Bounds without integrals for a Coulomb-plus-quadratic potential in three dimensions

(a) A particle in three dimensions has H = −∇² + V with V = r²/2 − 2/r (ħ²/2m = 1). E₀ is its lowest energy. Enclose E₀ between the extremes of local energies.
(b) As in (a), with V = r² − 2/r.

Bounds are rounded outwards (lower ones down, upper ones up). Gaps and percentages come from the rounded numbers as printed.

(a) The ground state has no node, so work among radial states. Here ∇²ψ = ψ″ + 2ψ′/r, with weight r².

The positive function φ = exp(−∫W dr) has the local energy U = Hφ/φ = V + div W − W², where div W = W′ + 2W/r. Barta's inequality gives E₀ ≥ inf U. If φ has finite energy, its energy is an average of U, so E₀ ≤ sup U too.

With W = a, U = r²/2 − a² + (2a − 2)/r, and inf U is largest near a = 1.25. For W = 4/3,
  div W = 8/(3r) and W² = 16/9
  U = r²/2 − 16/9 + 2/(3r)
  r(U + 2/3) = r³/2 − 10r/9 + 2/3 = (1/2)r(r − 1)² + (r − 29/36)² + 23/1296 ≥ 0
so E₀ ≥ −2/3 > −0.67.

With W = br + a, U = (1/2 − b²)r² − 2abr + 3b − a² + (2a − 2)/r, and inf U is largest near a = 1.00 and b = 0.380. For W = 2r/5 + 1,
  div W = 6/5 + 2/r and W² = 4r²/25 + 4r/5 + 1
  U = 17r²/50 − 4r/5 + 1/5
  U + 23/85 = 17r²/50 − 4r/5 + 8/17 = (17/50)(r − 20/17)² ≥ 0
so E₀ ≥ −23/85 > −0.28.

The same form can make sup U small instead. For W = 3r/4 + 5/8,
  div W = 9/4 + 5/(4r) and W² = 9r²/16 + 15r/16 + 25/64
  U = −r²/16 − 15r/16 + 119/64 − 3/(4r)
  r(1/6 − U) = r³/16 + 15r²/16 − 325r/192 + 3/4 = (r − 5/6)²(r/16 + 25/24) + 23/864 ≥ 0
so E₀ ≤ 1/6 < 0.17. Here φ = e^(−3r²/8 − 5r/8) decays.

So −0.28 ≤ E₀ ≤ 0.17, a gap of 22% of the kinetic energy (2.01). Numerically (uncertified) E₀ ≈ −0.176. On the same scale the lower bounds −0.67 and −0.28 miss it by 25% and 5.2%, and the upper by 17%.

(b) With W = a, U = r² − a² + (2a − 2)/r, and inf U is largest near a = 1.38. For W = 3/2,
  div W = 3/r and W² = 9/4
  U = r² − 9/4 + 1/r
  r(U + 3/8) = r³ − 15r/8 + 1 = r(r − 3/4)² + (3/2)(r − 13/16)² + 5/512 ≥ 0
so E₀ ≥ −3/8 > −0.38.

With W = br + a, U = (1 − b²)r² − 2abr + 3b − a² + (2a − 2)/r, and inf U is largest near a = 1.00 and b = 0.604. For W = 3r/5 + 1,
  div W = 9/5 + 2/r and W² = 9r²/25 + 6r/5 + 1
  U = 16r²/25 − 6r/5 + 4/5
  U − 19/80 = 16r²/25 − 6r/5 + 9/16 = (16/25)(r − 15/16)² ≥ 0
so E₀ ≥ 19/80 > 0.23.

The same form can make sup U small instead. For W = r + 2/3,
  div W = 3 + 4/(3r) and W² = r² + 4r/3 + 4/9
  U = −4r/3 + 23/9 − 2/(3r)
  r(31/45 − U) = 4r²/3 − 28r/15 + 2/3 = (4/3)(r − 7/10)² + 1/75 ≥ 0
so E₀ ≤ 31/45 < 0.69. Here φ = e^(−r²/2 − 2r/3) decays.

So 0.23 ≤ E₀ ≤ 0.69, a gap of 18% of the kinetic energy (2.51). Numerically (uncertified) E₀ ≈ 0.359. On the same scale the lower bounds −0.38 and 0.23 miss it by 29% and 5.1%, and the upper by 13%.